Ising chain, with J₁, J₃, J₄, K, L and h

An infinite chain has spins σ = ±1. The energy is the sum over i of w = J₁σᵢ₋₁σᵢ + J₃σᵢ₋₃σᵢ + J₄σᵢ₋₄σᵢ + Kσᵢ₋₃σᵢ₋₂σᵢ₋₁σᵢ + Lσᵢ₋₄σᵢ₋₂σᵢ − hσᵢ. Bound the least energy per site, E₀, over all sequences, for (J₁, J₃, J₄, K, L, h) = (−1, 4, 1, 3, −2, 5), (−2, 4, 5, −4, 1, 5) and (4, 5, 8, 4, −4, 23).

A sequence is a walk v → v′ on 16 states, the last four symbols, and w(x) is the cost of appending x. For any function u, u(v′) − u(v) telescopes, so E₀ ≥ min [w + u(v′) − u(v)] over all steps. Any cycle's mean cost is an upper bound, and the best u reaches the minimum mean cycle.

For (−1, 4, 1, 3, −2, 5), no step is cheaper than appending + to +−++, so E₀ ≥ −1 − 4 + 1 − 3 − 2 − 5 = −14. Howard's policy iteration chooses one step p from each state, at first the cheapest. It keeps the best cycle, reroutes the states that miss it, and solves u(v) = w − (cycle mean) + u(v′) along p. The next round takes the steps of least w + u(v′). The table gives each round's p, after rerouting, and its u.

v | w(+) | w(−) | p₁ | u₁ | p₂ | u₂
++++ | 0 | 0 | − | 11/2 | − | 17/3
+++− | −4 | 4 | + | 0 | − | 0
++−+ | −2 | 2 | + | −3/2 | + | −1
++−− | 6 | −6 | − | −21/2 | − | −29/3
+−++ | −14 | 14 | + | −5 | + | −14/3
+−+− | −6 | 6 | + | −8 | + | −22/3
+−−+ | −4 | 4 | + | −3/2 | + | −1
+−−− | −8 | 8 | + | −10 | + | −28/3
−+++ | 2 | −2 | − | 7/2 | − | 11/3
−++− | −2 | 2 | + | 2 | − | −2
−+−+ | −8 | 8 | + | −15/2 | + | −7
−+−− | 0 | 0 | + | 4 | − | −11/3
−−++ | −12 | 12 | + | −3 | + | −8/3
−−+− | −4 | 4 | + | −6 | + | −16/3
−−−+ | −10 | 10 | + | −15/2 | + | −7
−−−− | −14 | 14 | + | −16 | + | −46/3

Gaps are relative to the full range of the energy per site, from the minimum to the maximum mean cycle, 59/3.
Round 1: repeating (+++−) gives E₀ ≤ −11/2. The worst step, −+−− → +−−−, gives E₀ ≥ −10 − 4 = −14, a gap of 43%.
Round 2: repeating (−−+++−) gives E₀ ≤ −17/3. Take u = u₂. Then no excess Δ = w + u(v′) − u(v) + 17/3 is negative:

v | u | Δ(+) | Δ(−)
++++ | 17/3 | 17/3 | 0
+++− | 0 | 2/3 | 0
++−+ | −1 | 0 | 4/3
++−− | −29/3 | 61/3 | 0
+−++ | −14/3 | 0 | 67/3
+−+− | −22/3 | 0 | 46/3
+−−+ | −1 | 0 | 16/3
+−−− | −28/3 | 0 | 23/3
−+++ | 11/3 | 29/3 | 0
−++− | −2 | 14/3 | 0
−+−+ | −7 | 0 | 40/3
−+−− | −11/3 | 25/3 | 0
−−++ | −8/3 | 0 | 55/3
−−+− | −16/3 | 0 | 34/3
−−−+ | −7 | 0 | 52/3
−−−− | −46/3 | 0 | 59/3

Δ vanishes along +−−− → −−−+ → −−++ → −+++ → +++− → ++−− → +−−−, which repeats (+++−−−), so E₀ = (J₁ − 3J₃ − J₄ − K)/3 = −17/3. No other cycle ties. A cheapest fault, …(+++−−−) +++−+++−−− (+++−−−)…, pays 2/3 on +++− → ++−+. Now vary L alone. As E₀ is concave, certificates at the crossings and limits (not shown) prove the whole table.

a ground state | E₀ | range
(+++−+−) | (3L − 10)/3 | L ≤ −7/3
(+++−−−) | −17/3 | −7/3 ≤ L ≤ 11/9
(++++−−−) | (−36 − 3L)/7 | 11/9 ≤ L ≤ 13/3
(++++−−) | (−8 − 3L)/3 | L ≥ 13/3

For (−2, 4, 5, −4, 1, 5), no step is cheaper than appending + to −−−+, so E₀ ≥ −2 − 4 − 5 − 4 + 1 − 5 = −19.

v | w(+) | w(−) | p₁ | u₁ | p₂ | u₂ | p₃ | u₃ | p₄ | u₄ | p₅ | u₅
++++ | −1 | 1 | + | 0 | − | 46/7 | − | 0 | − | 0 | − | 0
+++− | 11 | −11 | − | −58 | − | 0 | − | −9 | − | −9 | − | −9
++−+ | 5 | −5 | − | −22 | − | 108/7 | − | 4 | − | 4 | − | 4
++−− | 1 | −1 | − | −48 | − | 38/7 | − | −6 | − | −6 | − | −6
+−++ | −1 | 1 | + | −12 | − | 130/7 | − | 12 | + | 2 | + | 2
+−+− | −5 | 5 | + | −18 | − | 104/7 | − | 1 | − | 1 | − | 1
+−−+ | −11 | 11 | + | −34 | + | 40/7 | + | −13 | + | −13 | + | −13
+−−− | 1 | −1 | − | −48 | − | 6/7 | − | −13 | − | −13 | − | −13
−+++ | −13 | 13 | + | −12 | − | 130/7 | + | −5 | + | −5 | + | −5
−++− | −1 | 1 | + | −22 | − | 12 | − | 3 | − | 3 | − | 3
−+−+ | −3 | 3 | + | −14 | + | 148/7 | + | 17 | − | 12 | + | 7
−+−− | −7 | 7 | + | −40 | + | 30/7 | + | −12 | + | −12 | + | −12
−−++ | −13 | 13 | + | −24 | + | 78/7 | + | −10 | + | −10 | + | −10
−−+− | −17 | 17 | + | −30 | + | 68/7 | + | 8 | + | 3 | + | −2
−−−+ | −19 | 19 | + | −42 | + | −16/7 | + | −21 | + | −21 | + | −21
−−−− | −7 | 7 | + | −48 | + | −26/7 | + | −20 | + | −20 | + | −20

Gaps are relative to the full range, 19.
Round 1: repeating (+) gives E₀ ≤ −1. The worst step, ++++ → +++−, gives E₀ ≥ 1 − 58 = −57, a gap of 295%.
Round 2: repeating (−−−+++−) gives E₀ ≤ −39/7. The worst step, −+++ → ++++, gives E₀ ≥ −13 + 46/7 − 130/7 = −25, a gap of 102%.
Round 3: repeating (−−−−++++) gives E₀ ≤ −8. The worst step, +−++ → −+++, gives E₀ ≥ −1 − 5 − 12 = −18, a gap of 53%.
Round 4: repeating (−−−−++++) gives E₀ ≤ −8. The worst step, −+−+ → +−++, gives E₀ ≥ −3 + 2 − 12 = −13, a gap of 26%.
Round 5: repeating (−−−−++++) gives E₀ ≤ −8. Take u = u₅. Then no excess Δ = w + u(v′) − u(v) + 8 is negative:

v | u | Δ(+) | Δ(−)
++++ | 0 | 7 | 0
+++− | −9 | 32 | 0
++−+ | 4 | 11 | 0
++−− | −6 | 2 | 0
+−++ | 2 | 0 | 10
+−+− | 1 | 9 | 0
+−−+ | −13 | 0 | 30
+−−− | −13 | 1 | 0
−+++ | −5 | 0 | 17
−++− | 3 | 8 | 0
−+−+ | 7 | 0 | 5
−+−− | −12 | 0 | 14
−−++ | −10 | 0 | 34
−−+− | −2 | 0 | 15
−−−+ | −21 | 0 | 46
−−−− | −20 | 0 | 15

Δ vanishes along −−−− → −−−+ → −−++ → −+++ → ++++ → +++− → ++−− → +−−− → −−−−, which repeats (++++−−−−), so E₀ = (J₁ − J₃ − 2J₄)/2 = −8. No other cycle ties. A cheapest fault, …(++++−−−−) ++++−−−++++−−−− (++++−−−−)…, pays 1 on +−−− → −−−+. Now vary K alone.

a ground state | E₀ | range
(+) | 3 + K | K ≤ −14
(++++−−) | (K − 19)/3 | −14 ≤ K ≤ −5
(++++−−−−) | −8 | −5 ≤ K ≤ −3
(++++−−−) | (−59 − K)/7 | −3 ≤ K ≤ 11
(+++−−−) | (−19 − K)/3 | 11 ≤ K ≤ 14
(+++−) | 3 − K | K ≥ 14

For (4, 5, 8, 4, −4, 23), no step is cheaper than appending + to −−−−, so E₀ ≥ −4 − 5 − 8 − 4 − 4 − 23 = −48.

v | w(+) | w(−) | p₁ | u₁ | p₂ | u₂ | p₃ | u₃
++++ | −6 | 6 | + | 0 | − | 58/3 | − | 0
+++− | −22 | 22 | + | −42 | + | 0 | + | −144/7
++−+ | −6 | 6 | + | −26 | − | 26/3 | − | −92/7
++−− | −6 | 6 | + | −36 | − | −4/3 | − | −162/7
+−++ | −24 | 24 | + | −26 | + | 50/3 | + | −62/7
+−+− | −24 | 24 | + | −68 | + | −32/3 | + | −236/7
+−−+ | −8 | 8 | + | −36 | − | 8/3 | − | −134/7
+−−− | −24 | 24 | + | −78 | + | −62/3 | + | −306/7
−+++ | −14 | 14 | + | −8 | − | 82/3 | + | 4/7
−++− | −30 | 30 | + | −50 | + | −8 | + | −200/7
−+−+ | −30 | 30 | + | −50 | + | 0 | + | −170/7
−+−− | −30 | 30 | + | −60 | + | −14 | + | −242/7
−−++ | −32 | 32 | + | −34 | + | 26/3 | + | −118/7
−−+− | −32 | 32 | + | −76 | + | −56/3 | + | −292/7
−−−+ | −32 | 32 | + | −60 | + | −10 | + | −240/7
−−−− | −48 | 48 | + | −102 | + | −134/3 | + | −474/7

Gaps are relative to the full range, 438/7.
Round 1: repeating (+) gives E₀ ≤ −6. A worst step, ++++ → +++−, gives E₀ ≥ 6 − 42 = −36, a gap of 48%.
Round 2: repeating (+−+++−) gives E₀ ≤ −40/3. The worst step, −+++ → ++++, gives E₀ ≥ −14 + 58/3 − 82/3 = −22, a gap of 14%.
Round 3: repeating (−+−++++) gives E₀ ≤ −102/7. Take u = u₃. Then no excess Δ = w + u(v′) − u(v) + 102/7 is negative:

v | u | Δ(+) | Δ(−)
++++ | 0 | 60/7 | 0
+++− | −144/7 | 0 | 34
++−+ | −92/7 | 90/7 | 0
++−− | −162/7 | 88/7 | 0
+−++ | −62/7 | 0 | 132/7
+−+− | −236/7 | 0 | 264/7
+−−+ | −134/7 | 62/7 | 0
+−−− | −306/7 | 0 | 102/7
−+++ | 4/7 | 0 | 52/7
−++− | −200/7 | 0 | 50
−+−+ | −170/7 | 0 | 246/7
−+−− | −242/7 | 0 | 248/7
−−++ | −118/7 | 0 | 244/7
−−+− | −292/7 | 0 | 376/7
−−−+ | −240/7 | 0 | 274/7
−−−− | −474/7 | 0 | 438/7

Δ vanishes along +−+− → −+−+ → +−++ → −+++ → ++++ → +++− → ++−+ → +−+−, which repeats (++++−+−), so E₀ = (3L − J₁ − J₃ − J₄ − K − 3h)/7 = −102/7. No other cycle ties. A cheapest fault, …(++++−+−) +++−+− (++++−+−)…, pays 52/7 on −+++ → +++−. Now vary h ≥ 0 alone.

a ground state | E₀ | range
(+++−−−−) | (h − 69)/7 | 0 ≤ h ≤ 44/5
(+++−+−) | (−17 − h)/3 | 44/5 ≤ h ≤ 10
(++++−+−) | (−33 − 3h)/7 | 10 ≤ h ≤ 38
(+) | 17 − h | h ≥ 38